Temple and Lehmann bounds for a sum of two powers in the g wave

In the continuum in three dimensions, H = −∇² + V(r) (ħ = 1, mass ½), with V(r) = √r − 4/√r. Bound the lowest level E with ℓ = 4, using N-term polynomials in r times r⁵ e^(−r) or in r² times r⁵ e^(−0.09r²) as reduced radial functions. Errors are relative to the kinetic energy.

Bounds are rounded outwards (lower ones down, upper ones up), and Temple's parameter ρ is rounded down. Errors and the gap come from the printed numbers.

Temple's bound, E ≥ ⟨H⟩ − σ²/(ρ − ⟨H⟩) with σ² = ⟨H²⟩ − ⟨H⟩², follows from (H − E)(H − ρ) ≥ 0. It needs a ρ above ⟨H⟩ and no higher than the rest of this sector's spectrum. Interval arithmetic shows V + 20/r² ≥ 2.923 + 0.18510336/sinh²(0.12r) − 3.024 sech²(0.12r). That Pöschl–Teller potential, a constant plus α²s(s − 1)/sinh²(αr) − α²b(b + 1) sech²(αr) with α = 0.12, s = 4.12 and b = 14, adds −α²(b − s − 2n)² to that constant for n nodes. It therefore has its second level at 2.923 − (0.12·7.88)² ≈ 2.0288, so take ρ = 2.02. For reference, node counting gives 1.53387142 < E < 1.53387143, with a kinetic energy near 1.02. The tables give the N-term Ritz upper bound, that state's variance and Temple bound, and Lehmann's lower bound. Brackets give errors from the middle of the node count's interval.

For u = r⁵ e^(−r), Hu/u = 10/r − 4/√r − 1 + √r. ⟨1/r⟩ = 1/5 = 0.2, ⟨1/√r⟩ = 46189√2 √π/262144 ≈ 0.441661 and ⟨√r⟩ = 969969√2 √π/1048576 ≈ 2.31872, so ⟨H⟩ ≈ 1.552076. The square is 100/r² − 80/r^(3/2) − 4/r + 28/√r − 7 − 2√r + r, so ⟨H²⟩ ≈ 4.444444 − 7.438493 − 0.800000 + 12.366494 − 7.000000 − 4.637435 + 5.500000 ≈ 2.43501 and σ² ≈ 0.02607. Temple subtracts 0.02607/0.4679 ≈ 0.05572.
With u normalized and ru added, the matrices of 1, H and H² are S ≈ [[1, 5.5], [5.5, 33]], H ≈ [[1.55208, 8.55776], [8.55776, 52.9984]] and G ≈ [[2.43501, 13.3883], [13.3883, 86.2923]]. From the unrounded entries, Ritz's equation is λ² − 3.66603λ + 3.28086 ≈ 0. Lehmann's bound, the best Temple bound in the span, is the root below ρ of det(G − ρH − λ(H − ρS)), here λ² − 5.08478λ + 5.42132 ≈ 0.
N | Ritz | its σ² | its Temple bound | Lehmann
1 | 1.5521 (1.8%) | 0.0261 | 1.496 (3.7%) | 1.496 (3.7%)
2 | 1.552 (1.8%) | 0.0282 | 1.491 (4.2%) | 1.521 (1.3%)
3 | 1.5361 (0.22%) | 0.00291 | 1.5300 (0.38%) | 1.5326 (0.12%)
4 | 1.53415 (0.027%) | 0.00123 | 1.5316 (0.22%) | 1.5327 (0.11%)
6 | 1.5338881 (0.0016%) | 0.0000390 | 1.533807 (0.0063%) | 1.533824 (0.0046%)
8 | 1.53387294 (0.00015%) | 9.22×10⁻⁶ | 1.533853 (0.0018%) | 1.5338615 (0.00097%)
At N = 8 (80 ms), the Ritz state's innermost 1% of probability carries 68% of σ², and its outermost 1% carries 15%. The node count's ρ = 2.043 would take Lehmann's bound to 1.5338671 (0.00042%).

For u = r⁵ e^(−0.09r²), Hu/u = −4/√r + 1.98 + √r − 0.0324r². ⟨1/√r⟩ ≈ 0.438174667, ⟨√r⟩ ≈ 2.31081823 and ⟨r²⟩ = 275/9 ≈ 30.5555556, so ⟨H⟩ ≈ 1.5481196. The square is 16/r − 15.84/√r − 4.0796 + 3.96√r + r + 0.2592r^(3/2) − 0.128304r² − 0.0648r^(5/2) + 0.00104976r⁴, so ⟨H²⟩ ≈ 3.11251 − 6.94069 − 4.07960 + 9.15084 + 5.40366 + 3.31260 − 3.92040 − 4.78339 + 1.15830 ≈ 2.41383 and σ² ≈ 0.01716. Temple subtracts 0.01716/0.4719 ≈ 0.03636.
Adding r²u gives S ≈ [[1, 30.5556], [30.5556, 1103.4]], H ≈ [[1.54812, 47.4474], [47.4474, 1810.52]] and G ≈ [[2.41383, 74.2477], [74.2477, 3039.55]]. From the unrounded entries, Ritz's equation is λ² − 3.64729λ + 3.24964 ≈ 0. Lehmann's is λ² − 4.18893λ + 4.04728 ≈ 0.
N | Ritz | its σ² | its Temple bound | Lehmann
1 | 1.5482 (1.4%) | 0.0172 | 1.511 (2.2%) | 1.511 (2.2%)
2 | 1.548 (1.4%) | 0.0171 | 1.511 (2.2%) | 1.511 (2.2%)
3 | 1.53574 (0.18%) | 0.00445 | 1.5265 (0.72%) | 1.5292 (0.46%)
4 | 1.5352 (0.13%) | 0.00340 | 1.5281 (0.57%) | 1.5292 (0.46%)
6 | 1.53410 (0.022%) | 0.000935 | 1.5321 (0.17%) | 1.5324 (0.14%)
8 | 1.533929 (0.0056%) | 0.000326 | 1.53325 (0.061%) | 1.53331 (0.055%)
At N = 8 (0.1 s), the Ritz state's innermost 1% of probability carries 56% of σ², and its outermost 1% carries 8%.

With ρ = 2.02, the tables give at best 1.5338615 ≤ E ≤ 1.53387294, a gap of 0.0011%.